Density-matrix bounds for mercaptoacetylene (HCCSH) as the orbital space grows

The model geometry is planar Cs, with these bond lengths in Å: C1–C2 1.21; C2–S 1.69; C1–H1 1.07; S–H2 1.34. Angles: C2–C1–H1 180°, C1–C2–S 180°, H2–S–C2 99°. H(M) is the Coulomb Hamiltonian of 10 electrons in the 5 highest filled orbitals of restricted Hartree–Fock/cc-pVDZ and the first M − 5 of their MP2 natural virtual orbitals, with 10 inner orbitals (9 a′, 1 a″) kept full. This finite model is defined by its integrals in double precision, and its lower bounds say nothing about the continuum.

Orbitals (Cs labels; main atomic weights; outer means beyond the valence shells):
1 (a′): σ(C–C, C–S, S–H); S 3p 36%, C2 2p 23%, H2 1s 19%
2 (a′): in-plane π(C2–S); S 3p 59%, C2 2p 15%
3 (a″): π(C1–C2, C2–S); S 3p 44%, C2 2p 36%
4 (a′): in-plane π(C1–C2); C1 2p 43%, C2 2p 42%
5 (a″): mixed π; S 3p 51%, C1 2p 35%
6 (a″): π*(C1–C2); C2 2p 49%, C1 2p 44%
7 (a′): in-plane π*(C1–C2); C1 2p 53%, C2 2p 43%
8 (a′): σ*(C2–S); S 3p 49%, C2 2p 18%, non-valence 10%
9 (a′): partly outer
10 (a″), 11 (a″): outer S d

E(M) is its lowest singlet eigenvalue, in millihartree (mEh) from the Hartree–Fock determinant Φ, at −474.3560 hartree. How tight are the lower bounds at M = 6, 7, 8, 9 and 11, and does a bound for one space hold in the next?

Energy bounds are rounded outwards (lower ones down, upper ones up), and the tabulated MP2, CCSD and CCSD(T) energies towards E. The gaps and percentages that follow come from the printed numbers, and are rounded up where marked ≤.

⟨H⟩ is linear in the one- and two-electron density matrices (the moments), so its minimum under conditions that every state obeys is a lower bound, here certified in interval arithmetic. The minimizing moments are called the optimum. With annihilators a, occupations n = a†a and their total N, ⟨B†B⟩ ≥ 0 for any linear combination B of monomials aa (D), a†a† (Q) or a†a (G). For aaa (T1) or a†aa (T2), the three-electron terms cancel in ⟨B†B + BB†⟩ ≥ 0. The moments are spin-invariant, and obey the sum rules ⟨X(N − 10)⟩ = ⟨XS_z⟩ = 0 for X = 1 or a†a.

The MP2 occupations of orbitals 6 to 11 are 0.045, 0.044, 0.020, 0.017, 0.011, 0.011. Full CI gives the trial states Ψ, which are numerically exact.
M | determinants | totally symmetric singlet functions | distinct moments | E ≤
6 | C(6,5)² = 36 | 12 | 201 | −21.0331
7 | C(7,5)² = 441 | 104 | 353 | −64.256
8 | C(8,5)² = 3,136 | 606 | 583 | −79.736
9 | C(9,5)² = 15,876 | 2,688 | 918 | −95.59
11 | C(11,5)² = 213,444 | 30,592 | 1,957 | −125.98

Lower bounds, each with its gap over the correlation energy −E(M) and its seconds (– was not run):
M | DQ | DQG | DQG+T1 | DQG+T1+T2
6 | −21.0332 (≤ 0.00048%, 0.05) | −21.0332 (≤ 0.00048%, 0.09) | −21.0332 (≤ 0.00048%, 0.2) | −21.0332 (≤ 0.00048%, 0.8)
7 | −233.6 (264%, 0.1) | −66.27 (3.1%, 0.3) | −65.797 (2.4%, 0.5) | −64.770 (0.80%, 3.2)
8 | −338 (324%, 0.3) | −85.19 (6.8%, 0.5) | −82.87 (3.9%, 1.1) | −80.390 (0.82%, 10)
9 | −892 (833%, 0.7) | −110.85 (16%, 1.4) | −101.98 (6.7%, 2.5) | –
11 | −1630 (1194%, 4.6) | −151.0 (20%, 7.2) | −138.14 (9.7%, 16) | –
At M = 6 there are only two holes, for which Q is exact.

At M = 7 (moments are uncertified), the DQG optimum violates T1, for example on orbitals 3 [π(C1–C2, C2–S)], 4 [in-plane π(C1–C2)], 5 [mixed π], 6 [π*(C1–C2)] and 7 [in-plane π*(C1–C2)]. Take B₁ = a₅↑a₃↓a₃↑, B₂ = a₆↓a₆↑a₃↑, B₃ = a₆↓a₆↑a₅↑ and B₄ = a₇↑a₆↑a₄↓, with {B₁†, B₄} = 0 (braces are anticommutators).
rounded mean of | Ψ | DQG
{B₁†, B₁} = n₃↑n₃↓n₅↑ + (1−n₃↑)(1−n₃↓)(1−n₅↑) = 1 − n₃↑ − n₃↓ − n₅↑ + n₃↑n₃↓ + n₃↑n₅↑ + n₃↓n₅↑ | 0.96723 | 0.96463
{B₂†, B₂} = n₃↑n₆↑n₆↓ + (1−n₃↑)(1−n₆↑)(1−n₆↓) | 0.00993 | 0.01044
{B₃†, B₃} = n₅↑n₆↑n₆↓ + (1−n₅↑)(1−n₆↑)(1−n₆↓) | 0.00778 | 0.00790
{B₄†, B₄} = n₄↓n₆↑n₇↑ + (1−n₄↓)(1−n₆↑)(1−n₇↑) | 0.00645 | 0.00637
{B₁†, B₂} = [n₃↑ + (1−n₃↑)]a†₃↓a†₅↑a₆↓a₆↑ = a†₃↓a†₅↑a₆↓a₆↑ | −0.05273 | −0.05497
{B₁†, B₃} = [n₅↑ + (1−n₅↑)]a†₃↑a†₃↓a₆↓a₆↑ = a†₃↑a†₃↓a₆↓a₆↑ | −0.06287 | −0.06589
{B₂†, B₃} = [n₆↑n₆↓ − (1−n₆↑)(1−n₆↓)]a†₃↑a₅↑ = −(1 − n₆↑ − n₆↓)a†₃↑a₅↑ | 0.00774 | 0.00864
{B₂†, B₄} = [n₆↑ + (1−n₆↑)]a†₃↑a†₆↓a₇↑a₄↓ = a†₃↑a†₆↓a₇↑a₄↓ | −0.00121 | −0.00109
{B₃†, B₄} = [n₆↑ + (1−n₆↑)]a†₅↑a†₆↓a₇↑a₄↓ = a†₅↑a†₆↓a₇↑a₄↓ | 0.00134 | 0.00122
For B = B₁ − 16B₂ + 24B₃ − 7B₄, the last column gives ⟨B†B + BB†⟩ = 0.96463 + 256×0.01044 + 576×0.00790 + 49×0.00637 + 32×0.05497 − 48×0.06589 − 768×0.00864 − 224×0.00109 − 336×0.00122 = −0.19348, against 0.31064 in Ψ. Alone, this 4×4 block gains next to nothing.

At M = 7, the DQG optimum violates T2, for example on orbitals 3 [π(C1–C2, C2–S)], 4 [in-plane π(C1–C2)], 5 [mixed π], 6 [π*(C1–C2)] and 7 [in-plane π*(C1–C2)]. Take B₁ = a†₆↓a₇↑a₆↑, B₂ = a†₄↓a₆↑a₃↑ and B₃ = a†₄↓a₆↑a₅↑.
rounded mean of | Ψ | DQG
{B₁†, B₁} = n₆↑(1−n₆↓)n₇↑ + (1−n₆↑)n₆↓(1−n₇↑) = n₆↓ − n₆↑n₆↓ + n₆↑n₇↑ − n₆↓n₇↑ | 0.00674 | 0.00645
{B₂†, B₂} = n₃↑(1−n₄↓)n₆↑ + (1−n₃↑)n₄↓(1−n₆↑) | 0.00479 | 0.00487
{B₃†, B₃} = (1−n₄↓)n₅↑n₆↑ + n₄↓(1−n₅↑)(1−n₆↑) | 0.00346 | 0.00334
{B₁†, B₂} = −[n₆↑ + (1−n₆↑)]a†₄↓a†₇↑a₆↓a₃↑ = −a†₄↓a†₇↑a₆↓a₃↑ | 0.00121 | 0.00109
{B₁†, B₃} = −[n₆↑ + (1−n₆↑)]a†₄↓a†₇↑a₆↓a₅↑ = −a†₄↓a†₇↑a₆↓a₅↑ | −0.00134 | −0.00122
{B₂†, B₃} = [(1−n₄↓)n₆↑ − n₄↓(1−n₆↑)]a†₃↑a₅↑ = −(n₄↓ − n₆↑)a†₃↑a₅↑ | 0.00344 | 0.00393
For B = B₁ − 2B₂ + 3B₃, the last column gives ⟨B†B + BB†⟩ = 0.00645 + 4×0.00487 + 9×0.00334 − 4×0.00109 − 6×0.00122 − 12×0.00393 = −0.00285, against 0.00288 in Ψ. Alone, this 3×3 block gains next to nothing.

At M = 8, the DQG optimum violates T1, for example on orbitals 3 [π(C1–C2, C2–S)], 4 [in-plane π(C1–C2)], 5 [mixed π], 6 [π*(C1–C2)] and 7 [in-plane π*(C1–C2)]. Take B₁ = a₆↓a₆↑a₃↑, B₂ = a₇↑a₆↑a₄↓ and B₃ = a₆↓a₆↑a₅↑.
rounded mean of | Ψ | DQG
{B₁†, B₁} = n₃↑n₆↑n₆↓ + (1−n₃↑)(1−n₆↑)(1−n₆↓) = 1 − n₃↑ − n₆↑ − n₆↓ + n₃↑n₆↑ + n₃↑n₆↓ + n₆↑n₆↓ | 0.01037 | 0.01068
{B₂†, B₂} = n₄↓n₆↑n₇↑ + (1−n₄↓)(1−n₆↑)(1−n₇↑) | 0.00727 | 0.00854
{B₃†, B₃} = n₅↑n₆↑n₆↓ + (1−n₅↑)(1−n₆↑)(1−n₆↓) | 0.00764 | 0.00831
{B₁†, B₂} = [n₆↑ + (1−n₆↑)]a†₃↑a†₆↓a₇↑a₄↓ = a†₃↑a†₆↓a₇↑a₄↓ | −0.00115 | −0.00174
{B₁†, B₃} = [n₆↑n₆↓ − (1−n₆↑)(1−n₆↓)]a†₃↑a₅↑ = −(1 − n₆↑ − n₆↓)a†₃↑a₅↑ | 0.00780 | 0.00879
{B₂†, B₃} = [n₆↑ + (1−n₆↑)]a†₄↓a†₇↑a₆↓a₅↑ = a†₄↓a†₇↑a₆↓a₅↑ | 0.00134 | 0.00215
For B = 2B₁ + B₂ − 2B₃, the last column gives ⟨B†B + BB†⟩ = 4×0.01068 + 0.00854 + 4×0.00831 − 4×0.00174 − 8×0.00879 − 4×0.00215 = −0.00138, against 0.00695 in Ψ. Alone, this 3×3 block gains next to nothing.

At M = 8, the DQG optimum violates T2, for example on orbitals 3 [π(C1–C2, C2–S)], 5 [mixed π] and 6 [π*(C1–C2)]. Take B₁ = a†₅↓a₆↑a₃↑, B₂ = a†₃↓a₆↑a₅↑ and B₃ = a†₃↓a₆↑a₃↑.
rounded mean of | Ψ | DQG
{B₁†, B₁} = n₃↑(1−n₅↓)n₆↑ + (1−n₃↑)n₅↓(1−n₆↑) = n₅↓ − n₃↑n₅↓ + n₃↑n₆↑ − n₅↓n₆↑ | 0.00762 | 0.00791
{B₂†, B₂} = (1−n₃↓)n₅↑n₆↑ + n₃↓(1−n₅↑)(1−n₆↑) | 0.00489 | 0.00554
{B₃†, B₃} = n₃↑(1−n₃↓)n₆↑ + (1−n₃↑)n₃↓(1−n₆↑) | 0.00379 | 0.00369
{B₁†, B₂} = −[n₆↑ + (1−n₆↑)]a†₃↑a†₃↓a₅↓a₅↑ = −a†₃↑a†₃↓a₅↓a₅↑ | −0.00522 | −0.00625
{B₁†, B₃} = −[n₃↑n₆↑ − (1−n₃↑)(1−n₆↑)]a†₃↓a₅↓ = (1 − n₃↑ − n₆↑)a†₃↓a₅↓ | −0.00478 | −0.00555
{B₂†, B₃} = [(1−n₃↓)n₆↑ − n₃↓(1−n₆↑)]a†₅↑a₃↑ = −(n₃↓ − n₆↑)a†₅↑a₃↑ | 0.00302 | 0.00323
For B = 2B₁ + B₂ + 2B₃, the last column gives ⟨B†B + BB†⟩ = 4×0.00791 + 0.00554 + 4×0.00369 − 4×0.00625 − 8×0.00555 + 4×0.00323 = −0.00454, against 0.00349 in Ψ. Alone, this 3×3 block gains next to nothing.

The best bounds enclose the fall in E at each step. The last two columns name the first trial state that lies below the smaller space's lower bound.
step | at least | at most | undercuts DQG | undercuts DQ
6 → 7 | −21.0332 − (−64.256) = 43.2228 | −21.0331 − (−64.770) = 43.7369 | M = 7 | M = 7
7 → 8 | −64.770 − (−79.736) = 14.966 | −64.256 − (−80.390) = 16.134 | M = 8 | none here
8 → 9 | −80.390 − (−95.59) = 15.2 | −79.736 − (−101.98) = 22.244 | M = 9 | none here
9 → 11 | −101.98 − (−125.98) = 24 | −95.59 − (−138.14) = 42.55 | M = 11 | none here
So a bound does not carry over: the best one for M = 6, 7, 8 or 9 is provably false in the next space.

Floating-point approximations, and the side of E(M) on which the bounds put them:
M | MP2 | CCSD | CCSD(T)
6 | −12.3 above | −21.0332 undecided | −21.0332 undecided
7 | −52.6 above | −63.56 above | −63.68 above
8 | −65.3 above | −78.74 above | −79.06 above
9 | −76.6 above | −94.46 above | −94.88 above
11 | −105.0 above | −124.41 above | −125.15 above
With all 41 virtual orbitals, MP2 gives −216.8.